Anticommuting sets for the cluster model in a field on an infinite decorated chain of three sites per cell

Each site has a spin ½ with Pauli matrices X, Y, Z, and a string is a product of these. H is the sum of h over all shifts of the site numbers by multiples of 3. Enclose the ground-state energy per cell, e₀, for
  (a) h = −4Z₁X₄Z₆Z₇ − 2Z₂X₅Z₆Z₈Z₉ − Z₂Z₃Z₄Z₅X₆Z₉ − 3X₁ − X₂ − 3X₃
  (b) h = −Z₁X₄Z₆Z₇ − Z₂X₅Z₆Z₈Z₉ − 2Z₂Z₃Z₄Z₅X₆Z₉ − 2X₁ − X₂ − 2X₃
  (c) h = −2Z₁X₄Z₆Z₇ − Z₂X₅Z₆Z₈Z₉ − Z₂Z₃Z₄Z₅X₆Z₉ − 3Y₁ − 3Y₂ − Y₃

Bounds are rounded outwards (lower ones down, upper ones up). Percentages come from the rounded numbers as printed.

(a) Giving each term its own lowest eigenvalue, e₀ ≥ −14. After averaging the state over shifts, a string and its shifts have the same mean. These terms anticommute:
  Z₁X₄Z₆Z₇ with X₁, X₆, X₇
  Z₂X₅Z₆Z₈Z₉ with X₂, X₆, X₈, X₉
  Z₂Z₃Z₄Z₅X₆Z₉ with X₂, X₃, X₄, X₅, X₉
A sum Σ aP of mutually anticommuting strings squares to Σ a², so it is at least −√(Σ a²). Splitting the terms into such groups,
  −3X₁ − 4Z₁X₄Z₆Z₇ ≥ −√(9 + 16) = −5
  −X₂ − Z₂Z₃Z₄Z₅X₆Z₉ ≥ −√(1 + 1) = −√2
  −3X₆ − 2Z₂X₅Z₆Z₈Z₉ ≥ −√(9 + 4) = −√13
and e₀ ≥ −5 − √2 − √13 ≥ −10.0198.

Putting a = ⟨P⟩ gives Σ⟨P⟩² ≤ 1 on any such set. These inequalities can be added with weights, even where the sets overlap. The weighted sets
  3 × {Z₁X₄Z₆Z₇, X₁}
  1 × {Z₁X₄Z₆Z₇, X₆}
  1 × {Z₂Z₃Z₄Z₅X₆Z₉, X₃}
  1 × {Z₂X₅Z₆Z₈Z₉, X₂}
  1 × {Z₂X₅Z₆Z₈Z₉, X₆}
add up to 4⟨Z₁X₄Z₆Z₇⟩² + 2⟨Z₂X₅Z₆Z₈Z₉⟩² + ⟨Z₂Z₃Z₄Z₅X₆Z₉⟩² + 3⟨X₁⟩² + ⟨X₂⟩² + 3⟨X₃⟩² ≤ 7. By Cauchy–Schwarz, with each squared coupling divided by its coefficient in that sum,
  ⟨h⟩² ≤ 7·(16/4 + 4/2 + 1 + 9/3 + 1 + 9/3) = 98,
so e₀ ≥ −7√2 ≥ −9.8995.

For an upper bound, start from the state with X₁ = X₂ = X₃ = 1, repeated every three sites. With c = cos θ and s = sin θ, U = exp(iθG/2) has U†PU = cP + i·sPG if P anticommutes with G. Apply U, with all its repeats, for
  G = Z₁X₄Y₆Z₇, c₁ = 12/13, s₁ = 5/13
Only products of the fixed strings have nonzero means in the starting state, so ⟨Z₁X₄Z₆Z₇⟩ = s₁ = 5/13, ⟨Z₂X₅Z₆Z₈Z₉⟩ = ⟨Z₂Z₃Z₄Z₅X₆Z₉⟩ = 0, ⟨X₁⟩ = c₁² = 144/169, ⟨X₂⟩ = 1, ⟨X₃⟩ = c₁ = 12/13. This gives ⟨h⟩ = −4·(5/13) − 3·(144/169) − 1 − 3·(12/13) = −1329/169 ≤ −7.8639.

Hence −9.8995 ≤ e₀ ≤ −7.8639, a gap of 26% of the trial energy's depth below the spectrum's mean (at 0). A ring of 12 sites gives −8.439 (uncertified).

(b) Term by term, e₀ ≥ −9. Grouping the terms,
  −2X₁ − Z₁X₄Z₆Z₇ ≥ −√(4 + 1) = −√5
  −X₂ − Z₂X₅Z₆Z₈Z₉ ≥ −√(1 + 1) = −√2
  −2X₃ − 2Z₂Z₃Z₄Z₅X₆Z₉ ≥ −√(4 + 4) = −2√2
and e₀ ≥ −3√2 − √5 ≥ −6.4788.

The weighted sets
  5 × {Z₁X₄Z₆Z₇, X₁}
  7 × {Z₂Z₃Z₄Z₅X₆Z₉, X₃}
  3 × {Z₂Z₃Z₄Z₅X₆Z₉, X₄}
  4 × {Z₂X₅Z₆Z₈Z₉, X₂}
  1 × {Z₂X₅Z₆Z₈Z₉, X₆}
add up to 5⟨Z₁X₄Z₆Z₇⟩² + 5⟨Z₂X₅Z₆Z₈Z₉⟩² + 10⟨Z₂Z₃Z₄Z₅X₆Z₉⟩² + 8⟨X₁⟩² + 4⟨X₂⟩² + 8⟨X₃⟩² ≤ 20. By Cauchy–Schwarz,
  ⟨h⟩² ≤ 20·(1/5 + 1/5 + 4/10 + 4/8 + 1/4 + 4/8) = 41,
so e₀ ≥ −√41 ≥ −6.4032.

For an upper bound, start from the state with X₁ = X₂ = X₃ = 1, repeated every three sites. Apply U, with all its repeats, for
  G = Z₂Z₃Y₄Z₅X₆Z₉, c₁ = 24/25, s₁ = 7/25
Then ⟨Z₁X₄Z₆Z₇⟩ = ⟨Z₂X₅Z₆Z₈Z₉⟩ = 0, ⟨Z₂Z₃Z₄Z₅X₆Z₉⟩ = s₁ = 7/25, ⟨X₁⟩ = c₁ = 24/25, ⟨X₂⟩ = ⟨X₃⟩ = c₁² = 576/625. This gives ⟨h⟩ = −2·(7/25) − 2·(24/25) − 576/625 − 2·(576/625) = −5.2448.

Hence −6.4032 ≤ e₀ ≤ −5.2448, a gap of 22% of the trial energy's depth below the spectrum's mean (at 0). A ring of 12 sites gives −5.452.

(c) Term by term, e₀ ≥ −11. These terms anticommute:
  Z₁X₄Z₆Z₇ with Y₁, Y₄, Y₆, Y₇
  Z₂X₅Z₆Z₈Z₉ with Y₂, Y₅, Y₆, Y₈, Y₉
  Z₂Z₃Z₄Z₅X₆Z₉ with Y₂, Y₃, Y₄, Y₅, Y₆, Y₉
Grouping the terms,
  −3Y₁ − 2Z₁X₄Z₆Z₇ ≥ −√(9 + 4) = −√13
  −3Y₂ − Z₂Z₃Z₄Z₅X₆Z₉ ≥ −√(9 + 1) = −√10
  −Y₆ − Z₂X₅Z₆Z₈Z₉ ≥ −√(1 + 1) = −√2
and e₀ ≥ −√2 − √10 − √13 ≥ −8.1821.

The weighted sets
  6 × {Z₁X₄Z₆Z₇, Y₁}
  1 × {Z₁X₄Z₆Z₇, Y₆}
  2 × {Z₂Z₃Z₄Z₅X₆Z₉, Y₂}
  1 × {Z₂Z₃Z₄Z₅X₆Z₉, Y₃}
  4 × {Z₂X₅Z₆Z₈Z₉, Y₂}
add up to 7⟨Z₁X₄Z₆Z₇⟩² + 4⟨Z₂X₅Z₆Z₈Z₉⟩² + 3⟨Z₂Z₃Z₄Z₅X₆Z₉⟩² + 6⟨Y₁⟩² + 6⟨Y₂⟩² + 2⟨Y₃⟩² ≤ 14. By Cauchy–Schwarz,
  ⟨h⟩² ≤ 14·(4/7 + 1/4 + 1/3 + 9/6 + 9/6 + 1/2) = 391/6,
so e₀ ≥ −8.0726.

For an upper bound, start from the state with Y₁ = Y₂ = Y₃ = 1, repeated every three sites. Apply U, with all its repeats, for
  G = Z₁X₄X₆Z₇, c₁ = 40/41, s₁ = −9/41
Then ⟨Z₁X₄Z₆Z₇⟩ = −s₁ = 9/41, ⟨Z₂X₅Z₆Z₈Z₉⟩ = ⟨Z₂Z₃Z₄Z₅X₆Z₉⟩ = 0, ⟨Y₁⟩ = c₁³ = 64000/68921, ⟨Y₂⟩ = 1, ⟨Y₃⟩ = c₁ = 40/41. This gives ⟨h⟩ = −2·(9/41) − 3·(64000/68921) − 3 − 40/41 ≤ −7.2004.

Hence −8.0726 ≤ e₀ ≤ −7.2004, a gap of 12% of the trial energy's depth below the spectrum's mean (at 0). A ring of 12 sites gives −7.299.